Diamagnetism and the Landau bound combined

(a) A particle in the plane has H = Π² + V, where Π = p − A and ħ = 2m = 1. The field curl A is B = 2r² + 1, and V = r⁴/2 − r². Enclose its lowest energy E₀ over all angular momenta.
(b) As in (a), with B = 3r² + 1.
(c) As in (a), with B = 4r² + 1.

Bounds are rounded outwards (lower ones down, upper ones up). Gaps and percentages come from the rounded numbers as printed.

(a) As [Π₁, Π₂] = iB, Π² − B is a square. By the diamagnetic inequality also Π² ≥ div W − W² for any radial field W, with div W = W′ + W/r. Mixing them in shares θ and 1 − θ gives H ≥ U = V + θB + (1 − θ)(div W − W²).

θ = 1 has U = r⁴/2 + r² + 1, and so E₀ ≥ 1.

θ = 0 with W = 3r²/5 + 3/20 has
  U = r⁴/2 − r² + (−9r⁴/25 − 9r²/50 + 9r/5 − 9/400 + 3/(20r)) = 7r⁴/50 − 59r²/50 + 9r/5 − 9/400 + 3/(20r)
  r(U − 3/4) = 7r⁵/50 − 59r³/50 + 9r²/5 − 309r/400 + 3/20 = (r − 3/2)²[(r − 1/3)²(7r/50 + 77/150) + 13r/180 + 13/1350] + 7r³/360 + r²/40 ≥ 0
so E₀ ≥ 3/4 = 0.75.

θ = 2/3 with W = r²/4 + 3r/2 has
  U = r⁴/2 − r² + (2/3)(2r² + 1) + (1/3)(−r⁴/16 − 3r³/4 − 9r²/4 + 3r/4 + 3) = 23r⁴/48 − r³/4 − 5r²/12 + r/4 + 5/3
  U − 41/25 = 23r⁴/48 − r³/4 − 5r²/12 + r/4 + 2/75 = (r − 4/5)²(23r²/48 + 95r/192 + 1/24) + 7r³/320 + 2r²/75 ≥ 0
so E₀ ≥ 41/25 = 1.64.

Upper bound. Take A azimuthal, of size r³/2 + r/2. Radial states see the potential r⁶/4 + r⁴ − 3r²/4. Take ψ = (1 + 3r²/4)φ with φ = e^(−5r²/4), so that ψ′/φ = −15r³/8 − r. Averaging over the normalized φ², ⟨rⁿ⁺²⟩/⟨rⁿ⟩ = (n + 2)/5, so ⟨r²⟩ = 2/5, ⟨r⁴⟩ = 8/25, ⟨r⁶⟩ = 48/125, ⟨r⁸⟩ = 384/625 and ⟨r¹⁰⟩ = 768/625. Then
  norm = ⟨9r⁴/16 + 3r²/2 + 1⟩ = 9/50 + 3/5 + 1 = 89/50
  kinetic = ⟨225r⁶/64 + 15r⁴/4 + r²⟩ = 27/20 + 6/5 + 2/5 = 59/20
  potential = ⟨9r¹⁰/64 + 15r⁸/16 + 85r⁶/64 − r⁴/8 − 3r²/4⟩ = 108/625 + 72/125 + 51/100 − 1/25 − 3/10 = 2297/2500
and E₀ ≤ (59/20 + 2297/2500)/(89/50) = 4836/2225 < 2.174.

So 1.640 ≤ E₀ ≤ 2.174, a gap of 22% of ⟨Π²⟩ (2.44). Numerically (uncertified) E₀ ≈ 2.1573. On the same scale the lower bounds 1.000, 0.750 and 1.640 miss it by 47%, 58% and 21%, and the upper by 0.68%.

(b) θ = 1 has U = r⁴/2 + 2r² + 1, and so E₀ ≥ 1.

θ = 0 with W = r²/2 + 1/6 has
  U = r⁴/2 − r² + (−r⁴/4 − r²/6 + 3r/2 − 1/36 + 1/(6r)) = r⁴/4 − 7r²/6 + 3r/2 − 1/36 + 1/(6r)
  r(U − 13/18) = r⁵/4 − 7r³/6 + 3r²/2 − 3r/4 + 1/6 = (r − 1)²[(25/96)(r − 4/5)² + r³/4 + 23r²/96] ≥ 0
so E₀ ≥ 13/18 > 0.722.

θ = 2/3 with W = r²/4 + 2r has
  U = r⁴/2 − r² + (2/3)(3r² + 1) + (1/3)(−r⁴/16 − r³ − 4r² + 3r/4 + 4) = 23r⁴/48 − r³/3 − r²/3 + r/4 + 2
  U − 2 = 23r⁴/48 − r³/3 − r²/3 + r/4 = r(r − 2/3)²(23r/48 + 83/1008) + (25/112)r(r − 44/45)² ≥ 0
so E₀ ≥ 2.

Upper bound. Take A azimuthal, of size 3r³/4 + r/2. Radial states see the potential 9r⁶/16 + 5r⁴/4 − 3r²/4. Take ψ = (1 + r²)φ with φ = e^(−3r²/2), so that ψ′/φ = −3r³ − r. Averaging over the normalized φ², ⟨rⁿ⁺²⟩/⟨rⁿ⟩ = (n + 2)/6, so ⟨r²⟩ = 1/3, ⟨r⁴⟩ = 2/9, ⟨r⁶⟩ = 2/9, ⟨r⁸⟩ = 8/27 and ⟨r¹⁰⟩ = 40/81. Then
  norm = ⟨r⁴ + 2r² + 1⟩ = 2/9 + 2/3 + 1 = 17/9
  kinetic = ⟨9r⁶ + 6r⁴ + r²⟩ = 2 + 4/3 + 1/3 = 11/3
  potential = ⟨9r¹⁰/16 + 19r⁸/8 + 37r⁶/16 − r⁴/4 − 3r²/4⟩ = 5/18 + 19/27 + 37/72 − 1/18 − 1/4 = 257/216
and E₀ ≤ (11/3 + 257/216)/(17/9) = 1049/408 < 2.572.

So 2.000 ≤ E₀ ≤ 2.572, a gap of 20% of ⟨Π²⟩ (2.84). Numerically (uncertified) E₀ ≈ 2.5555. On the same scale the lower bounds 1.000, 0.722 and 2.000 miss it by 55%, 65% and 20%, and the upper by 0.58%.

(c) θ = 1 has U = r⁴/2 + 3r² + 1, and so E₀ ≥ 1.

θ = 0 with W = r²/2 + 1/4 has
  U = r⁴/2 − r² + (−r⁴/4 − r²/4 + 3r/2 − 1/16 + 1/(4r)) = r⁴/4 − 5r²/4 + 3r/2 − 1/16 + 1/(4r)
  r(U − 7/12) = r⁵/4 − 5r³/4 + 3r²/2 − 31r/48 + 1/4 = (961/2304)(r − 24/31)² + (1/4)r³(r − 4/3)² + (2/3)r²(r − 61/48)² + 43r²/6912 ≥ 0
so E₀ ≥ 7/12 > 0.583.

θ = 2/3 with W = 5r/2 has
  U = r⁴/2 − r² + (2/3)(4r² + 1) + (1/3)(5 − 25r²/4) = r⁴/2 − 5r²/12 + 7/3
  U − 647/288 = r⁴/2 − 5r²/12 + 25/288 = (1/2)(r² − 5/12)² ≥ 0
so E₀ ≥ 647/288 > 2.246.

Upper bound. Take A azimuthal, of size r³ + r/2. Radial states see the potential r⁶ + 3r⁴/2 − 3r²/4. Take ψ = (1 + r²)φ with φ = e^(−5r²/3), so that ψ′/φ = −10r³/3 − 4r/3. Averaging over the normalized φ², ⟨rⁿ⁺²⟩/⟨rⁿ⟩ = 3(n + 2)/20, so ⟨r²⟩ = 3/10, ⟨r⁴⟩ = 9/50, ⟨r⁶⟩ = 81/500, ⟨r⁸⟩ = 243/1250 and ⟨r¹⁰⟩ = 729/2500. Then
  norm = ⟨r⁴ + 2r² + 1⟩ = 9/50 + 3/5 + 1 = 89/50
  kinetic = ⟨100r⁶/9 + 80r⁴/9 + 16r²/9⟩ = 9/5 + 8/5 + 8/15 = 59/15
  potential = ⟨r¹⁰ + 7r⁸/2 + 13r⁶/4 − 3r²/4⟩ = 729/2500 + 1701/2500 + 1053/2000 − 9/40 = 2547/2000
and E₀ ≤ (59/15 + 2547/2000)/(89/50) = 31241/10680 < 2.926.

So 2.246 ≤ E₀ ≤ 2.926, a gap of 21% of ⟨Π²⟩ (3.18). Numerically (uncertified) E₀ ≈ 2.9031. On the same scale the lower bounds 1.000, 0.583 and 2.246 miss it by 60%, 73% and 21%, and the upper by 0.72%.